Rydberg blockade on a line of 25, at detuning Δ = −1

25 atoms are numbered along a line, and atoms up to three places apart are blockaded. No such pair may be doubly excited. In units of half the Rabi frequency, H = −Σ σˣᵢ − Δk on the allowed configurations, where k counts excited atoms and Δ = −1. Bound the lowest energy E₀.

Bounds, including those on Hψ/ψ, ⟨k⟩ and the cliques' levels, are rounded outwards (lower ones down, upper ones up). Widths come from the printed bounds.

Keeping the blockade only inside the cliques {1,2,3,4}, {5,6,7,8}, {9,10,11,12}, {13,14,15,16}, {17,18,19,20}, {21,22,23,24}, {25} enlarges the space, which can only lower the energy. Each clique is then a superatom whose drive grows as √size, with lowest level −(−1 + √(1 + 4×4))/2 > −1.562 and −(−1 + √(1 + 4×1))/2 > −0.619, so E₀ ≥ −6×1.562 − 0.619 = −9.991.

Off-diagonal elements are ≤ 0, so E₀ ≥ min Hψ/ψ for any ψ > 0 (Barta). The N(k) configurations with k excitations leave at most F(k) atoms free to be excited. Take ψ = 0.41ᵏ. Then Hψ/ψ (last column) is lowest for an excited set that leaves the most free:
k | N | such a set | its free atoms | F | −k/0.41 + k − 0.41F ≥
0 | 1 | {} | {1…25} | 25 | −10.25
1 | 25 | {1} | {5…25} | 21 | −10.05
2 | 231 | {1,5} | {9…25} | 17 | −9.85
3 | 969 | {1,5,9} | {13…25} | 13 | −9.65
4 | 1820 | {1,5,9,13} | {17…25} | 9 | −9.45
5 | 1287 | {1,5,9,13,17} | {21…25} | 5 | −9.25
6 | 210 | {1,5,9,13,17,21} | {25} | 1 | −9.05
7 | 1 | {1,5,9,13,17,21,25} | {} | 0 | −10.08
So this ψ gives E₀ ≥ −10.25. From above, ψ = 0.35ᵏ weights the rows by N×0.1225ᵏ, mostly k = 0 (10.2%), k = 1 (31.4%), k = 2 (35.5%), k = 3 (18.3%) and k = 4 (4.2%). The unrounded weights give ⟨k⟩ ≥ 1.7589, so E₀ ≤ −(−1 + 2/0.35)⟨k⟩ ≤ −8.29.

Now let ψ be any function of k. Barta gives E₀ ≥ −9.76 if every ratio r(k) = ψ(k+1)/ψ(k) has F(k)r(k) ≤ 9.76 + k − k/r(k−1). Rounding each down:
  r(0) = 9.76/25 → 0.3904
  r(1) = (9.76 + 1 − 1/0.3904)/21 → 0.3904
  r(2) = (9.76 + 2 − 2/0.3904)/17 → 0.39041
  r(3) = (9.76 + 3 − 3/0.39041)/13 → 0.39044
  r(4) = (9.76 + 4 − 4/0.39044)/9 → 0.39057
  r(5) = (9.76 + 5 − 5/0.39057)/5 → 0.39163
  r(6) = (9.76 + 6 − 6/0.39163)/1 → 0.43941
and finally 9.76 + 7 − 7/0.43941 ≈ 0.83 ≥ 0. This is a tridiagonal eigenproblem with squared off-diagonals (k+1)F(k) = 25, 42, 51, 52, 45, 30, 7. Rayleigh's upper bound replaces F(k) by its mean (k+1)N(k+1)/N(k), giving 25, 2²×231/25 ≈ 37.0, 3²×969/231 ≈ 37.8, 4²×1820/969 ≈ 30.1, 5²×1287/1820 ≈ 17.7, 6²×210/1287 ≈ 5.87, 7²×1/210 ≈ 0.233.

Or each excited atom brings its own factor:
atoms | neighbours | factor | true occupation ≈
1, 25 | 1: {2,3,4} | 0.42 | 0.13
2, 24 | 2: {1,3,4,5} | 0.38 | 0.09
3, 23 | 3: {1,2,4,5,6} | 0.38 | 0.07
4, 22 | 4: {1,2,3,5,6,7} | 0.38 | 0.05
5, 21 | 5: {2,3,4,6,7,8} | 0.42 | 0.06
6, 20 | 6: {3,4,5,7,8,9} | 0.38 | 0.07
7, 19 | 7: {4,5,6,8,9,10} | 0.38 | 0.07
8, 18 | 8: {5,6,7,9,10,11} | 0.38 | 0.06
9, 17 | 9: {6,7,8,10,11,12} | 0.42 | 0.06
10, 16 | 10: {7,8,9,11,12,13} | 0.38 | 0.06
11, 15 | 11: {8,9,10,12,13,14} | 0.38 | 0.07
12, 14 | 12: {9,10,11,13,14,15} | 0.38 | 0.07
13 | 13: {10,11,12,14,15,16} | 0.42 | 0.06
Of the 4544 configurations, none is worse than the first of these three:
  {3,7,11,15,19,23} excited, none free: 6 − 6/0.38 ≥ −9.790
  {2,6,10,14,18,22} excited, none free: 6 − 6/0.38 ≥ −9.790
  {2,7,11,15,19,23} excited, none free: 6 − 6/0.38 ≥ −9.790
So E₀ ≥ −9.790, against −10.25 with one factor.

Barta's and Rayleigh's bounds, each optimized separately, with parameters counted after symmetry and widths relative to the 8.3498 that driving provably gains:
  ψ(k), from the two tridiagonal eigenvalues (7 parameters): [−9.7599, −8.2977], 18%
  a factor per excited atom (13 parameters): [−9.7703, −8.3324], 17%
  × a function of k (19 parameters, 0.2 s): [−9.1944, −8.3355], 10%
  × a factor per free atom (31 parameters, 0.4 s): [−8.4029, −8.3493], 0.64%
  × pair factors at distance 2 in the blockade graph (50 parameters, 3 s): [−8.3752, −8.3495], 0.31%
  eigenvector (all 4544 configurations): [−8.3499, −8.3498]

Elsewhere ψ(k) gives [−5.18, −4.79] at Δ = −4, [−12.51, −10.29] at Δ = 0, [−20.29, −16.32] at Δ = 2 and [−140.36, −140.01] at Δ = 20. For large Δ the ends approach −7Δ − 7/Δ and −7Δ − 0.233/Δ.